Delsarte–Yudin bounds for 16 pure states on ℂP² with the logarithmic repulsion −ln r

N = 16 pure states of a system with 3 levels act as classical particles. Unit vectors x and y have the distance r = √(1 − |⟨x,y⟩|²). The energy E sums −ln r over all 120 pairs, and E₀ is its minimum.

Bounds are rounded outwards (lower ones down, upper ones up). Gaps come from the printed bounds, and shares of the gap are rounded so that they add up.

With t = |⟨x,y⟩|², a pair has f(t) = −½ ln(1 − t). The zonal polynomials of ℂP² are P₁ = (3t − 1)/2, P₂ = (10t² − 8t + 1)/3, P₃ = (35t³ − 45t² + 15t − 1)/4, P₄ = (126t⁴ − 224t³ + 126t² − 24t + 1)/5, … By the addition theorem, each structure factor S_k = 1 + (1/8) Σ_pairs P_k(t) is a sum of squares. For h = Σ c_k P_k,
E = 128 c₀ − 8 h(1) + Σ_pairs (f − h) + 8 Σ_(k≥1) c_k S_k,
so E₀ ≥ 128 c₀ − 8 h(1) if h ≤ f and c₁, c₂, … ≥ 0.

Where should h touch f? The uniform moments are ⟨t^j⟩ = 1/3, 1/6, 1/10, … If S₁ to S_m vanished, a particle's 15 partners would have Σ t^j = 16⟨t^j⟩ − 1 = 13/3, 5/3, 3/5, … up to j = m. Rule m, the Gauss or Radau quadrature for these sums, puts w partners at each root t of a polynomial. As f's derivatives are nonnegative, its Hermite interpolant there is an h ≤ f. Each has c_k ≥ 0, and proves E₀ ≥ 8 Σ w f. The last column is the rule's own 1 + Σ w P_(m+1)(t), which no real configuration can make negative. All entries are calculated from the unrounded t and w.
m | polynomial | t (w) | f(t) | lower bound | S_(m+1)
1 | 45t − 13 | 0.289 (15) | 0.1705 | 20.45 | −1.4
2 | t(13t − 5) | 0 (3.73), 5/13 (11.27) | 0, 0.2428 | 21.880 | 0.36
At m = 3, 35t² − 10t − 1 has a root outside (0, 1). Rule 2 has S₄ = 2.7, S₅ = −0.10, S₆ = 1.1, S₇ = 0.99, S₈ = 1.5.

For an explicit h of degree 2, round the nodes to 0, 0.4, 0.4 (doubled where h is tangent). Calculated unrounded and shown to 5 decimals, f's divided differences are
order 0: 0, 0.25541, 0.25541
order 1: 0.63853, 0.83333
order 2: 0.487
h = 0.63853t + 0.487t(t − 0.4)
= 0.44373t + 0.487t²
= 0.22908 + 0.55556 P₁ + 0.1461 P₂.
Here f − h = t(t − 0.4)² f⁽³⁾(ξ)/6 ≥ 0, h(1) = 0.9307 and E₀ ≥ 21.87.

Rule 2 violates S₅ ≥ 0. Linear programs go further, with h ≤ f proved in interval arithmetic.
degree | k > 2 held at S_k ≈ 0 | nearest shells t (w) with w ≥ 0.01, uncertified | lower bound | next S_k ≤ −0.002 (k ≤ 14) | seconds
5 | 5 | 0.005 (3.83), 0.386 (11.17) | 21.8872 | – | 0.03

The best of 1000 numerical descents has, numerically, 6 kinds of site (6 + 3 + 3 + 2 + 1 + 1), with t from 0 to 0.486. Its verified energy gives 21.8872 ≤ E₀ ≤ 21.9846. Random positions average 30.000, so the correlation energy (the amount that the upper bound saves) is 8.015. Relative to the correlation energy, the gap is 19% at degree 1, 1.3% at 2 and 1.2% at 5.

Of the remaining gap of 0.0974, Σ (f − h) supplies 48.8% (all shares are uncertified, and from unrounded values). Here the trial's pairs are assigned to the relaxed optimum's nearest shell in t:
r | partners, relaxed | partners, trial | share of gap
0.783 | 11.2 | 11.25 | 46.7%
0.998 | 3.83 | 3.75 | 2.1%
The S_k supply 51.2%. Forbidding P_k at degree 5 adds the last column to the relative gap. A 0 means zero within the solvers' tolerance.
k | c_k | relaxed S_k | trial S_k | share of gap | loss
1 | 0.548 | 0 | 0.00049 | 2.2% | 228%
2 | 0.139 | 0 | 0.024 | 27.1% | 18%
3 | 0 | 0.38 | 0.52 | 0% | 0
4 | 0 | 2.6 | 2.3 | 0% | 0
5 | 0.00898 | 0 | 0.30 | 21.9% | 0.088%

No slack term can exceed the gap, so a ground state has every r ≥ 0.49 (by interval bounds on the last f − h; the trial's least is 0.717) and S₁ ≤ 0.0974/(8c₁) ≤ 0.023.